BeB⁸⁺ at a bond length of 0.4: bounding the mean inverse distance from the nucleus of charge 4 from both sides by a moment bootstrap

An electron moves around two fixed nuclei on the z axis: A, of charge 5, at z = −0.2, and B, of charge 4, at z = 0.2. The boron nucleus is A, not B. The electron's distances are a from A and b from B. E is the ground-state energy. In atomic units, without the constant Coulomb energy between A and B,
  H = −∇²/2 + V, with V = −5/a − 4/b.
Take it as known from a trial state that E ≤ −23.6986. The trial state's other means are not bounds, however. The task is to bound the mean inverse distance from the nucleus of charge 4 in the exact state, without a basis set.

The configurations are |a − b| ≤ 0.4 ≤ a + b. Let c = (a² + b² − 0.16)/(2ab), the cosine of the angle between the directions to A and B. The lowest state is unique and has no nodes, so it is a function of a and b. With Δ = ∇²,
  |∇a|² = 1, |∇b|² = 1, ∇a·∇b = c, Δa = 2/a, Δb = 2/b.
The quantity to bound is the mean of O = 1/b. In the trial state, which comes from a large variational calculation, this mean is about 3.52 (computed).

Let ψ be the lowest state, ⟨X⟩ the mean of X with weight |ψ|², and g = ∇ ln ψ. For any function f, ⟨f(H − E)⟩ = 0, which after integrating by parts reads
  ⟨f|g|²/2 + f(V − E) − Δf/4⟩ = 0.
For any vector field Y, integrating by parts gives
  ⟨Y·g + div Y/2⟩ = 0,
where div(h∇v) = ∇h·∇v + hΔv. Here Y and ∇f must stay bounded near the charges, have no jumps, and grow at most like a power, so that no boundary term is left. The bootstrap keeps a few of these identities, forgets that they come from a wave function, and allows any probability distribution of the configuration and of g that satisfies them. The bound is the most extreme mean of any allowed distribution. An identity that this distribution already satisfies can't improve it alone. One that it violates may not either, if other distributions tie with it. To prove a bound, add the identities with multipliers, so that f and Y become sums. Completing the square in g gives
  ⟨f(V − E) − Δf/4 + div Y/2 − |Y|²/(2f)⟩ ≤ 0, provided that f ≥ 0.
As f ≥ 0, this stays true with E raised to −23.6986. Call the function in these brackets U. Then if O + U ≥ C everywhere, ⟨O⟩ ≥ C, and if O − U ≤ C everywhere, ⟨O⟩ ≤ C. “Proved” means that this was verified rigorously for all configurations by Bernstein subdivision. Proved bounds are rounded outwards. Limits are for ε → 0⁺, and a vanishing probability can still add to a mean that is large there. The distributions are rounded, so they meet even the kept identities only to within about 3% of their terms.

Each round scans a list of 27 simple identities (28 for the upper bound) for single additions, taking each f with its matching Y. It also looks for groups, by adding all the identities up to some degree and, if they gain, dropping the least useful in turn. It sets aside additions that gain too little, are numerically doubtful, or would bring more than 6 new identities or 14 in all. Of the rest it keeps the one with the largest estimate of ln(old gap/new gap)/(n + 1), even if another has a better bound. Here n is the number of identities added, and the gap is to the trial state's mean of O. Any other additions shown are picked afterwards, and only if their bounds are worse and don't nearly tie. The tests on the distributions also come afterwards, and play no part in the choice.

First the lower bound. Start with (1), (2) and (3):
  (1) f = 1: ⟨|g|²⟩/2 − 5⟨1/a⟩ − 4⟨1/b⟩ − E = 0.
  (2) Y = ∇a: ⟨∇a·g⟩ + ⟨1/a⟩ = 0.
  (3) Y = ∇b: ⟨∇b·g⟩ + ⟨1/b⟩ = 0.
With f = 0.25 and Y = 1.25∇a, ⟨O⟩ ≥ 2.79 is proved.
The allowed distribution with the smallest ⟨O⟩ is about this one (computed), which no wave function has:
  probability 0.68 at a = 0.2, b = 0.6 (on the axis, on the side of A), with g = −5∇a
  probability 0.13 at a = 0.3, b = 0.5 (on the side of A), with g = −5∇a
  probability 0.11 at a = 0.3, b = 0.1 (between A and B, on the side of B), with g = −5∇a
  probability 0.08 at a = 0.1, b = 0.3 (between A and B, on the side of A), with g = −5∇a

Round 1. Some of the candidate identities, tested on this distribution with E = −23.6986:
  (4) f = b: ⟨b|g|²⟩/2 − ⟨1/b⟩/2 − 4 − 5⟨b/a⟩ − E⟨b⟩ = 0.
    Here the left side is 6.4 − 1.4 − 4.0 − 12.7 + 12.0 ≈ 0.3.
  (5) Y = b∇a: ⟨b∇a·g⟩ + ⟨b/a⟩ + ⟨c⟩/2 = 0.
    Here the left side is −2.54 + 2.53 + 0.28 ≈ 0.27.
  (6) Y = b∇b: ⟨b∇b·g⟩ + 3/2 = 0.
    Here the left side is −2.06 + 1.50 ≈ −0.56.
  (7) Y = a∇a: ⟨a∇a·g⟩ + 3/2 = 0.
    Here the left side is −1.08 + 1.50 ≈ 0.42.
  (8) f = a: ⟨a|g|²⟩/2 − ⟨1/a⟩/2 − 5 − 4⟨a/b⟩ − E⟨a⟩ = 0.
    Here the left side is 2.70 − 2.50 − 5.00 − 2.65 + 5.12 ≈ −2.33.
  (9) Y = a∇b: ⟨a∇b·g⟩ + ⟨a/b⟩ + ⟨c⟩/2 = 0.
    Here the left side is −0.592 + 0.661 + 0.284 ≈ 0.353.
Adding identities to those kept so far would give (computed):
  (4), (5) and (6): ⟨O⟩ ≥ 2.86
  (7), (8) and (9): no gain (meaning under about 1% of what is left to gain)
  (4), (5) and (7): ⟨O⟩ ≥ 3.21
Keep (4), (5) and (7). Leaving one of them out would give, for example (computed):
  (4) and (7) alone: no gain
  (4) and (5) alone: ⟨O⟩ ≥ 2.84
With f = 0.304 + 0.69b and Y = (0.9 − 0.34a + 5b)∇a + 0.81∇b, ⟨O⟩ ≥ 3.2 is proved.
The allowed distribution with the smallest ⟨O⟩ is about this one (computed), which no wave function has:
  probability 0.599 at a = 0.338, b = 0.255 (on the side of B), with g = −4.29∇a − 1.69∇b
  probability 0.32 at a = 0.27, b = 0.67 (on the axis, on the side of A), with g = −5.43∇a − 1.1∇b
  probability 0.081 at a = 0.18, b = 0.22 (between A and B, on the side of A), with g = −4.25∇a − 1.78∇b
  probability 1.5ε at a = ε, b = 0.4 + ε (at A), with g = −5∇a − 1.4∇b

Round 2. Some of the candidate identities, tested on this distribution with E = −23.6986:
  (10) f = b³: ⟨b³|g|²⟩/2 − 3⟨b⟩ − 5⟨b³/a⟩ − 4⟨b²⟩ − E⟨b³⟩ = 0.
    Here the left side is 2.17 − 1.15 − 2.43 − 0.75 + 2.54 ≈ 0.38.
  (11) Y = b³∇a: ⟨b³∇a·g⟩ + ⟨b³/a⟩ + 3⟨b²c⟩/2 = 0.
    Here the left side is −0.675 + 0.487 + 0.216 ≈ 0.028.
  (12) Y = b³∇b: ⟨b³∇b·g⟩ + 5⟨b²⟩/2 = 0.
    Here the left side is −0.648 + 0.466 ≈ −0.182.
  (13) f = ab: ⟨ab|g|²⟩/2 − ⟨a/b⟩/2 − ⟨b/a⟩/2 − 4⟨a⟩ − 5⟨b⟩ − ⟨c⟩/2 − E⟨ab⟩ = 0.
    Here the left side is 1.83 − 0.49 − 0.97 − 1.21 − 1.92 − 0.15 + 2.67 ≈ −0.24.
  (14) Y = ab∇a: ⟨ab∇a·g⟩ + 3⟨b⟩/2 + ⟨ac⟩/2 = 0.
    Here the left side is −0.617 + 0.577 + 0.047 ≈ 0.007.
  (15) Y = ab∇b: ⟨ab∇b·g⟩ + 3⟨a⟩/2 + ⟨bc⟩/2 = 0.
    Here the left side is −0.482 + 0.455 + 0.107 ≈ 0.080.
  (6) as above.
    Here the left side is −1.69 + 1.50 ≈ −0.19.
  (8) as above.
    Here the left side is 4.20 − 2.45 − 5.00 − 3.96 + 7.19 ≈ −0.02.
  (16) f = b²: ⟨b²|g|²⟩/2 − 3/2 − 5⟨b²/a⟩ − 4⟨b⟩ − E⟨b²⟩ = 0.
    Here the left side is 3.52 − 1.50 − 4.55 − 1.54 + 4.42 ≈ 0.35.
  (17) Y = b²∇a: ⟨b²∇a·g⟩ + ⟨b²/a⟩ + ⟨bc⟩ = 0.
    Here the left side is −1.12 + 0.91 + 0.21 ≈ 0.00.
  (9) as above.
    Here the left side is −0.967 + 0.989 + 0.153 ≈ 0.175.
Adding identities to those kept so far would give (computed):
  (10), (11) and (12): ⟨O⟩ ≥ 3.26
  (13), (14) and (15): ⟨O⟩ ≥ 3.21
  (6), (8), (13), (14), (16) and (17): ⟨O⟩ ≥ 3.40
  (9): ⟨O⟩ ≥ 3.22
  (8) and (9): ⟨O⟩ ≥ 3.23
Keep (6), (8), (13), (14), (16) and (17). Leaving one of them out would give, for example (computed):
  (6), (8), (13), (16) and (17) alone: ⟨O⟩ ≥ 3.30
  (6), (8), (14), (16) and (17) alone: ⟨O⟩ ≥ 3.31
With f = 0.6932 − 0.25a + 0.981b − 1.03ab + 1.1b² and Y = (2.179 − 1.68a + 6.7b − 7.5ab + 7.1b²)∇a + (1.66 + 1.2b)∇b, ⟨O⟩ ≥ 3.395 is proved.
One more round was tried, but did not end in a better proved bound.

Now the upper bound. Start with (1), (2) and (3).
With f = 0.175 and Y = 0.88∇a + 1.7∇b, ⟨O⟩ ≤ 14.9 is proved.
The allowed distribution with the largest ⟨O⟩ is about this one (computed), which no wave function has:
  probability 1 at a = 0.2, b = 0.6 (on the axis, on the side of A), with g = −5.03∇a − 9.71∇b
  probability 13ε at a = 0.4 + ε, b = ε (at B), with g = −5.03∇a − 9.71∇b
  probability 9.8ε at a = ε, b = 0.4 + ε (at A), with g = −5.03∇a − 9.71∇b

Round 1. Some of the candidate identities, tested on this distribution with E = −23.6986:
  (13) as above.
    Here the left side is 13.0 − 2.8 − 3.5 − 0.8 − 3.0 − 0.5 + 2.8 ≈ 5.2.
  (14) as above.
    Here the left side is −1.77 + 0.90 + 0.10 ≈ −0.77.
  (15) as above.
    Here the left side is −1.77 + 0.30 + 0.30 ≈ −1.17.
  (18) f = a²: ⟨a²|g|²⟩/2 − 3/2 − 4⟨a²/b⟩ − 5⟨a⟩ − E⟨a²⟩ = 0.
    Here the left side is 4.35 − 1.50 − 8.59 − 1.00 + 0.95 ≈ −5.79.
  (19) Y = a²∇a: ⟨a²∇a·g⟩ + 2⟨a⟩ = 0.
    Here the left side is −0.590 + 0.400 ≈ −0.190.
  (20) Y = a²∇b: ⟨a²∇b·g⟩ + ⟨a²/b⟩ + ⟨ac⟩ = 0.
    Here the left side is −0.59 + 2.15 + 0.20 ≈ 1.76.
  (6) as above.
    Here the left side is −8.84 + 1.50 ≈ −7.34.
  (8) as above.
    Here the left side is 21.7 − 7.4 − 5.0 − 22.1 + 4.7 ≈ −8.1.
  (9) as above.
    Here the left side is −2.95 + 5.53 + 0.50 ≈ 3.08.
  (7) as above.
    Here the left side is −2.95 + 1.50 ≈ −1.45.
  (4) as above.
    Here the left side is 65.2 − 7.3 − 4.0 − 34.6 + 14.2 ≈ 33.5.
  (5) as above.
    Here the left side is −8.84 + 6.92 + 0.50 ≈ −1.42.
Adding identities to those kept so far would give (computed):
  (13), (14) and (15): no gain
  (18), (19) and (20): ⟨O⟩ ≤ 7.4
  (6), (8) and (9): ⟨O⟩ ≤ 5.3
  (7), (8) and (9): ⟨O⟩ ≤ 6.1
  (4), (5) and (6): ⟨O⟩ ≤ 6.4
Keep (6), (8) and (9). Leaving one of them out would give, for example (computed):
  (8) and (9) alone: ⟨O⟩ ≤ 6.9
  (6) and (8) alone: ⟨O⟩ ≤ 12.3
With f = 0.049 + 0.7a and Y = 0.78∇a + (0.2 + 5.3a − 0.5b)∇b, ⟨O⟩ ≤ 5.31 is proved.
The allowed distribution with the largest ⟨O⟩ is about this one (computed), which no wave function has:
  probability 0.502 at a = 0.115, b = 0.411 (on the side of A), with g = −6.02∇a − 4.66∇b
  probability 0.26 at a = 0.5, b = 0.1 (on the axis, on the side of B), with g = −2∇a − 7.02∇b
  probability 0.16 at a = 0.06, b = 0.34 (between A and B, on the side of A), with g = −8.57∇a − 3.82∇b
  probability 0.078 at a = 0.482, b = 0.082 (on the axis, on the side of B), with g = −2∇a − 7.02∇b
  probability 0.036ε at a = 1/ε + 0.4, b = 1/ε (far away, on the axis, on the side of B), with g = −6.86∇b

Round 2. Some of the candidate identities, tested on this distribution with E = −23.6986:
  (5) as above.
    Here the left side is −2.26 + 2.77 + 0.15 ≈ 0.66.
  (7) as above.
    Here the left side is −2.21 + 1.50 ≈ −0.71.
Adding identities to those kept so far would give (computed):
  (5): ⟨O⟩ ≤ 4.71
  (7): ⟨O⟩ ≤ 4.79
Keep (5). With f = 0.344 + 0.57a and Y = (0.65 + 4b)∇a + (2.15 + 3.4a − 3.5b)∇b, ⟨O⟩ ≤ 4.73 is proved.
The allowed distribution with the largest ⟨O⟩ is about this one (computed), which no wave function has:
  probability 0.59 at a = 0.147, b = 0.402 (on the side of A), with g = −5.28∇a − 2.91∇b
  probability 0.28 at a = 0.546, b = 0.146 (on the axis, on the side of B), with g = −1.88∇a − 5.33∇b
  probability 0.13 at a = 0.305, b = 0.095 (between A and B, on the side of B), with g = −1.99∇a − 5.51∇b
  probability 0.036ε at a = 1/ε, b = 1/ε + 0.4 (far away, on the axis, on the side of A), with g = −7.02∇a + 0.18∇b

Round 3. Some of the candidate identities, tested on this distribution with E = −23.6986:
  (4) as above.
    Here the left side is 7.01 − 2.38 − 4.00 − 8.64 + 7.74 ≈ −0.27.
  (18) as above.
    Here the left side tends to +∞.
  (19) as above.
    Here the left side tends to −∞.
  (20) as above.
    Here the left side tends to −∞.
Adding identities to those kept so far would give (computed):
  (4): ⟨O⟩ ≤ 4.60
  (18), (19) and (20): ⟨O⟩ ≤ 4.35
Keep (18), (19) and (20). Leaving one of them out would give, for example (computed):
  (18) and (19) alone: ⟨O⟩ ≤ 4.61
With f = 0.714 − 0.1a + 2.1a² and Y = (2.73 + 2b − 0.1a²)∇a + (1.8 + 3a − 2.5b + 13a²)∇b, ⟨O⟩ ≤ 4.36 is proved.
The allowed distribution with the largest ⟨O⟩ is about this one (computed), which no wave function has:
  probability 0.432 at a = 0.136, b = 0.386 (on the side of A), with g = −4.73∇a − 2.01∇b
  probability 0.4 at a = 0.416, b = 0.151 (on the side of B), with g = −2.91∇a − 4.75∇b
  probability 0.1 at a = 0.57, b = 0.97 (on the axis, on the side of A), with g = −3.46∇a − 3.96∇b
  probability 0.068 at a = 0.41, b = 0.14 (on the side of B), with g = −2.92∇a − 4.74∇b
  probability 0.31ε at a = ε, b = 0.4 + ε (at A), with g = −4.94∇a − 1.1∇b

Round 4. Some of the candidate identities, tested on this distribution with E = −23.6986:
  (13) as above.
    Here the left side is 2.40 − 0.76 − 0.84 − 1.24 − 1.67 − 0.13 + 2.54 ≈ 0.30.
  (14) as above.
    Here the left side is −0.644 + 0.501 + 0.058 ≈ −0.085.
  (21) Y = b²∇b: ⟨b²∇b·g⟩ + 2⟨b⟩ = 0.
    Here the left side is −0.907 + 0.667 ≈ −0.240.
  (15) as above.
    Here the left side is −0.625 + 0.465 + 0.064 ≈ −0.096.
  (7) as above.
    Here the left side is −1.53 + 1.50 ≈ −0.03.
Adding identities to those kept so far would give (computed):
  (21): ⟨O⟩ ≤ 4.27
  (13), (14) and (15): ⟨O⟩ ≤ 3.91
  (7): ⟨O⟩ ≤ 4.29
Keep (13), (14) and (15). Leaving one of them out would give, for example (computed):
  (13) and (14) alone: ⟨O⟩ ≤ 4.13
With f = 0.6269 + 0.65a + 1.6a² − 1.5ab and Y = (2.92 + 0.6b + 0.8a² + 0.6ab)∇a + (1.26 + 6.5a − 0.98b + 9a² − 11ab)∇b, ⟨O⟩ ≤ 3.92 is proved.

Together, 3.395 ≤ ⟨O⟩ ≤ 3.92.